Exactly solvable pieces for the spin-1 Heisenberg model on the stacked triangular lattice, J = (1, 1)

Spins 1 sit on the infinite stacked triangular lattice (identical layers directly above each other). Its 3D cell has one site (A), and A(1,0,0) is A shifted by (1,0,0) cells. Each cell's four bonds form two symmetry classes:
class 1, J₁ = 1: A–A(1,0,0), A–A(0,1,0), A–A(1,−1,0) (in a layer, making sheets)
class 2, J₂ = 1: A–A(0,0,1) (between layers, making chains)
H = Σ J Sᵢ·Sⱼ counts each bond once, with ħ = 1. Bound the ground-state energy per site, e.

Decimal bounds are rounded outwards (lower ones down, upper ones up). Gaps and percentages come from the printed numbers.

Let cₖ be the mean of ⟨S·S⟩ over class k. The classes have 3 and 1 bonds per site, so e = 3c₁ + c₂. An operator inequality on a small piece, averaged over its symmetry copies, constrains c₁ and c₂ in any state. Minimizing e under such constraints gives a lower bound. A piece's sites are numbered as listed, and a sum of spins shares its letter with its quantum number.

Single bonds allow −2 ≤ c₁, c₂ ≤ 1, so e ≥ −8, with the optimum c = (−2, −2).

Stars.
(a) On the eight-arm star {A, A(1,0,0), A(−1,0,0), A(0,1,0), A(0,−1,0), A(0,0,1), A(0,0,−1), A(1,−1,0), A(−1,1,0)}, K = S₂+…+S₉ and T = S₁+K give S₁·K = (1/2)T(T+1) − (1/2)K(K+1) − 1, with minimum −9 at (K, T) = (8, 7) (next −8 at (7, 6), then −7 at (6, 5)). Its bonds 1–2, 1–3, 1–4, 1–5, 1–8, 1–9 (class 1) and 1–6, 1–7 (class 2) give 6c₁ + 2c₂ ≥ −9, which the last optimum's −16 violates.
By (a), e = (1/2)(6c₁ + 2c₂) ≥ −9/2, now at c = (−7/6, −1).

Simplices.
(b) On the triangle {A, A(1,0,0), A(0,1,0)}, T = S₁+S₂+S₃ gives S₁·S₂ + S₁·S₃ + S₂·S₃ = (1/2)T(T+1) − 3, with minimum −3 at T = 0 (next −2 at 1, then 0 at 2). Its three bonds of class 1 give 3c₁ ≥ −3, which the last optimum's −7/2 violates.
They gain nothing, as c = (−1, −3/2) has the same energy and satisfies the earlier ones and the one inequality kept for these pieces.

Complete multipartite pieces.
(c) On the square {A, A(1,0,0), A(0,1,0), A(1,−1,0)} (opposite corners first), K = S₁+S₂, L = S₃+S₄ and T = K+L give K·L = (1/2)T(T+1) − (1/2)L(L+1) − (1/2)K(K+1), with minimum −6 at (K, L, T) = (2, 2, 0) (next −5 at (2, 2, 1)). Its four bonds of class 1 give 4c₁ ≥ −6, which the last optimum's −4 satisfies.
They gain nothing, as c = (−1, −3/2) still satisfies both inequalities kept for these pieces. The other is 2c₁ + 2c₂ ≥ −6, from equal weights on the square {A, A(1,0,1), A(1,0,0), A(0,0,1)} (opposite corners first).

Pieces with weighted inner bonds.
(d) On the 5-site piece {A, A(0,0,1), A(0,0,−1), A(1,0,0), A(0,1,0)}, K = S₄+S₅, L = S₂+S₃+K and T = S₁+L give 2S₁·L + S₄·S₅ = T(T+1) − L(L+1) + (1/2)K(K+1) − 4, with minimum −9 at (K, L, T) = (1, 3, 2) and (2, 4, 3) (next −8 at (0, 2, 1)). Its bonds 1–4, 1–5, 4–5 (class 1) and 1–2, 1–3 (class 2), counted with their weights, give 5c₁ + 4c₂ ≥ −9, which the last optimum's −11 violates.
(e) On the 9-site piece {A, A(0,0,1), A(0,0,−1), A(1,0,0), A(0,1,0), A(−1,0,0), A(−1,1,0), A(0,−1,0), A(1,−1,0)}, K = S₄+S₅, L = S₆+S₇, M = S₈+S₉, N = S₂+S₃+K+L+M and T = S₁+N give 2S₁·N + S₈·S₉ + S₆·S₇ + S₄·S₅ = T(T+1) − N(N+1) + (1/2)M(M+1) + (1/2)L(L+1) + (1/2)K(K+1) − 8, with minimum −15 at (K, L, M, N, T) = (1, 1, 1, 5, 4), (1, 1, 2, 6, 5), (1, 2, 2, 7, 6) and (2, 2, 2, 8, 7) (next −14), up to swapping like groups of sites. Its nine class-1 and two class-2 bonds, counted with their weights, give 15c₁ + 4c₂ ≥ −15, which the last optimum's −21 violates.
By (d) and (e), e = (3/40)(5c₁ + 4c₂) + (7/40)(15c₁ + 4c₂) ≥ −27/40 − 21/8 = −33/10, now at c = (−3/5, −3/2).

Trial states give upper bounds.
Point the spins in a plane, and turn them by 120°, 240° and 180° per cell along the three axes. Then c₁ = cos 120° and c₂ = cos 180°, so e ≤ −5/2 = −2.5.
Put A up, reversing with each step along the second or third axis. Then 2 of 3 and 1 of 1 bonds are antiparallel, so c = (−1/3, −1) and e ≤ −2.
On each antiparallel bond, with i up and j down, now apply exp(−2iθ SˣᵢSʸⱼ), and write s = sin θ, u = cos θ. These gates commute, and a partner of spin S shortens a site's mean spin by u^(2S). Summing 2S over a site's partners gives m = 12. With g = uᵐ⁻¹, a gated bond's ⟨S·S⟩ is multiplied by gᵢgⱼ + s(gᵢ + gⱼ), and any other's by u^(2S) for each partner that its ends don't share:
  c₁ = (1/3)u¹⁶ − (2/3)u²² − (4/3)su¹¹
  c₂ = −u²² − 2su¹¹
At s = 0.11, c ≈ (−0.41788, −1.08042) and e ≤ −2.3340.

Each row keeps the pieces above it, except in the last column. Gaps run from the exact fractions above to the −5/2 of the coplanar state, relative to its magnitude.
pieces added | inequalities kept for these pieces (the strongest for each left side) | e ≥ | gap | e ≥ from these and single bonds
single bonds | 4 | −8.0000 | 220% | −8.0000
stars | 6 | −4.5000 | 80% | −4.5000
simplices | 1 | −4.5000 | 80% | −5.0000
complete multipartite pieces | 2 | −4.5000 | 80% | −6.0000
pieces with weighted inner bonds | 19 | −3.3000 | 32% | −3.3000
The last column also rests on:
  for simplices, e = c₂ + (3c₁) ≥ −2 − 3 = −5
  for complete multipartite pieces, e = (1/2)(4c₁) + (1/2)(2c₁ + 2c₂) ≥ −3 − 3 = −6
Of the inequalities kept in all rows together, 22 aren't printed above, as no bound in the table needs them.

So −3.3000 ≤ e ≤ −2.5000. The coplanar state, with c = (−1/2, −1), leaves slack 5/2 in (d) and 7/2 in (e). Multiplied by 3/40 and 7/40, that is 23% and 77% of the gap of 4/5. With e ≤ −5/2, single bonds and the lettered inequalities force −1.000 ≤ c₁ ≤ −0.166; c₂ ≤ 0.500.

Varying J₂ alone also uses:
  15c₁ ≥ −11, from weights 2 (1–2, 1–3, 1–4, 1–5, 1–6, 1–7) and 1 (2–3, 4–5, 6–7) on the three-triangle windmill {A, A(1,0,0), A(0,1,0), A(−1,0,0), A(−1,1,0), A(0,−1,0), A(1,−1,0)}
The bound is then a broken line:
J₂ | optimal c | e ≥
0 to 4/5 | (−11/15, −1) | −11/5 − J₂
4/5 to 2 | (−3/5, −3/2) | −9/5 − (3/2)J₂